A correlation in the repulsive lattice gas on the square–octagon lattice

The infinite square–octagon lattice has sites A, B, C and D in each cell (x,y). The bonds are A–B, A–C, A–D(0,−1), B–C(−1,0), B–D, C–D and their translates, where a bare letter means cell 0. Each site holds n = 0 or 1 particles. The Boltzmann weight has a factor (1/3)^(nᵢnⱼ) for each bond and (3/2)^nᵢ for each site. Bound ⟨nᵢnⱼ⟩ on sites B and C, averaged over the lattice's symmetries, in any periodic Gibbs state.

Bounds are rounded outwards (lower ones down, upper ones up), and the gaps between them come from the printed numbers.

Averaging over lattice symmetries keeps a state Gibbs. In a Gibbs state any finite set of free sites has Boltzmann probabilities given its boundary (the Dobrushin–Lanford–Ruelle equations), but the boundary's distribution is unknown. So any quantity's average lies between its least and greatest conditional mean, and terms that average to zero by symmetry may be added to it first. The tables give these conditional means, with one boundary state for each distinct row of means, and in each ⟨X⟩ is the wanted average.

Let site 0 = A be free, with the boundary 1 = B, 2 = C, 3 = D(0,−1). Take X = n₁n₂, Y = n₀, V = (n₁ + n₂)/2 and W = (n₁ + n₂ + n₃)/3. By symmetry ⟨Y⟩ = ⟨V⟩ and ⟨Y⟩ = ⟨W⟩.
boundary | odds 0:1 | X | Y | V | W | X + (7/6)(Y − V) − (12/23)(Y − W)
000 | 2:3 | 0 | 3/5 | 0 | 0 | 0.387
001 | 2:1 | 0 | 1/3 | 0 | 1/3 | 0.389
010 | 2:1 | 0 | 1/3 | 1/2 | 1/3 | −0.194
011 | 6:1 | 0 | 1/7 | 1/2 | 2/3 | −0.143
110 | 6:1 | 1 | 1/7 | 1 | 2/3 | 0.273
111 | 18:1 | 1 | 1/19 | 1 | 1 | 170/437
X is least at 000, 001 and two other rows, so ⟨X⟩ ≥ 0. X + (7/6)(Y − V) − (12/23)(Y − W) is greatest at 111, so ⟨X⟩ ≤ 170/437.

Let sites 0 = A and 1 = B be free, with the boundary 2 = C, 3 = D(0,−1), 4 = C(−1,0), 5 = D. Take X = (n₀n₅ + n₁n₂)/2, Y = (n₀ + n₁)/2, V = (n₂ + n₅)/2 and W = (n₃ + n₄)/2. By symmetry ⟨Y⟩ = ⟨V⟩ and ⟨Y⟩ = ⟨W⟩.
boundary | odds 00:01:10:11 | X | Y | V | W | X + (6/23)(Y − V) − (8/49)(Y − W) | X + (5/11)(Y − V) − (1/79)(Y − W)
0000 | 4:6:6:3 | 0 | 9/19 | 0 | 0 | 0.04623 | 0.209
0001 | 4:2:6:1 | 7/26 | 5/13 | 1/2 | 0 | 0.176 | 0.212
0010 | 4:2:6:1 | 0 | 5/13 | 0 | 1/2 | 0.119 | 0.176
0011 | 12:2:18:1 | 19/66 | 1/3 | 1/2 | 1/2 | 0.272 | 1117/5214
0101 | 12:6:6:1 | 7/50 | 7/25 | 1/2 | 1/2 | 0.119 | 0.043
0110 | 12:6:6:1 | 0 | 7/25 | 0 | 1 | 0.191 | 0.136
0111 | 36:6:18:1 | 19/122 | 13/61 | 1/2 | 1 | 0.209 | 0.035
1001 | 12:6:6:1 | 7/25 | 7/25 | 1 | 0 | 0.0465 | −0.051
1011 | 36:6:18:1 | 13/61 | 13/61 | 1 | 1/2 | 0.055 | −0.141
1111 | 108:18:18:1 | 19/145 | 19/145 | 1 | 1 | 0.0462 | −0.253
X + (6/23)(Y − V) − (8/49)(Y − W) is least at 1111, so ⟨X⟩ ≥ 0.0462. X + (5/11)(Y − V) − (1/79)(Y − W) is greatest at 0011, so ⟨X⟩ ≤ 1117/5214.

Let sites 0 = A, 1 = B and 2 = C be free, with the boundary 3 = D(0,−1), 4 = C(−1,0), 5 = D, 6 = B(1,0). Take X = n₀n₅, Y = n₁n₂, V = (n₁ + n₂)/2 and W = (n₄ + n₆)/2. By symmetry ⟨X⟩ = ⟨Y⟩ and ⟨V⟩ = ⟨W⟩.
boundary | odds 000:001:010:011:100:101:110:111 | X | Y | V | W | X − (5/7)(X − Y) − (3/38)(V − W) | X − (13/14)(X − Y) − (9/53)(V − W)
0000 | 8:12:12:18:12:6:6:3 | 0 | 3/11 | 39/77 | 0 | 0.155 | 0.167
0001 | 8:4:12:6:12:2:6:1 | 0 | 7/51 | 19/51 | 1/2 | 0.108 | 0.149
0010 | 24:12:12:6:36:6:6:1 | 49/103 | 7/103 | 25/103 | 0 | 0.165 | 0.056
0011 | 72:12:36:6:108:6:18:1 | 19/37 | 1/37 | 43/259 | 1/2 | 0.192 | 0.118
0101 | 24:12:12:6:36:6:6:1 | 0 | 7/103 | 25/103 | 1 | 0.108 | 0.192
0111 | 216:36:36:6:324:18:18:1 | 361/655 | 7/655 | 61/655 | 1 | 0.237 | 0.203
1000 | 8:12:12:18:4:2:2:1 | 0 | 19/59 | 33/59 | 0 | 0.186 | 0.204
1001 | 24:12:36:18:12:2:6:1 | 0 | 19/111 | 47/111 | 1/2 | 0.128 | 0.172
1010 | 72:36:36:18:36:6:6:1 | 49/211 | 19/211 | 61/211 | 0 | 0.1078 | 0.051
1011 | 216:36:108:18:108:6:18:1 | 19/73 | 19/511 | 103/511 | 1/2 | 0.124 | 0.104
1101 | 72:36:36:18:36:6:6:1 | 0 | 19/211 | 61/211 | 1 | 0.120 | 0.20433
1111 | 648:108:108:18:324:18:18:1 | 0.2904 | 19/1243 | 0.1167 | 1 | 0.164 | 0.185
X − (5/7)(X − Y) − (3/38)(V − W) is least at 1010, so ⟨X⟩ ≥ 0.1078. X − (13/14)(X − Y) − (9/53)(V − W) is greatest at 1101, so ⟨X⟩ ≤ 0.2044.

Using every such identity gives a linear program for the boundary states' probabilities. Each row below adds one set of free sites, which replaces any that it contains. Gaps are relative to |⟨nᵢnⱼ⟩|, which is 0.148 at the last row's midpoint.
region added | unknowns | ⟨nᵢnⱼ⟩ ≥ | ⟨nᵢnⱼ⟩ ≤ | gap | time
each single site | 6 | 0.000 | 0.388 | 262% | <0.01 s
D(0,−1), A | 7 | 0.000 | 0.370 | 250% | <0.01 s
A, B | 17 | 0.083 | 0.185 | 69% | 0.01 s
A, B, C | 19 | 0.136 | 0.169 | 22% | 0.01 s
B(0,−1), D(0,−1), A | 44 | 0.138 | 0.166 | 19% | 0.03 s
A, B, C, D | 38 | 0.138 | 0.166 | 19% | 0.02 s
A, B, C, D, A(0,1) | 20 | 0.1440 | 0.1533 | 6.3% | 0.01 s
D(0,−1), A, B, C, D, A(0,1) | 24 | 0.1459 | 0.1532 | 4.9% | 0.01 s
A, B, C, D, A(0,1), B(0,1), C(0,1) | 64 | 0.1467 | 0.1501 | 2.3% | 0.06 s
A, B, C, D, A(0,1), B(0,1), C(0,1), D(0,1) | 48 | 0.1469 | 0.1494 | 1.7% | 0.05 s

In row 9, the range is [0.0966, 0.2567] from one region and its own symmetries alone, [0.1459, 0.1514] with identities between single sites and [0.1467, 0.1502] with those between pairs. With the weight (1/3)^(nᵢnⱼ) changed to w^(nᵢnⱼ), row 9 gives [0.1292, 0.1422] at w = 1/8, [0.1336, 0.1420] at w = 1/5, [0.1746, 0.1755] at w = 1/2 and [0.2185, 0.2187] at w = 2/3.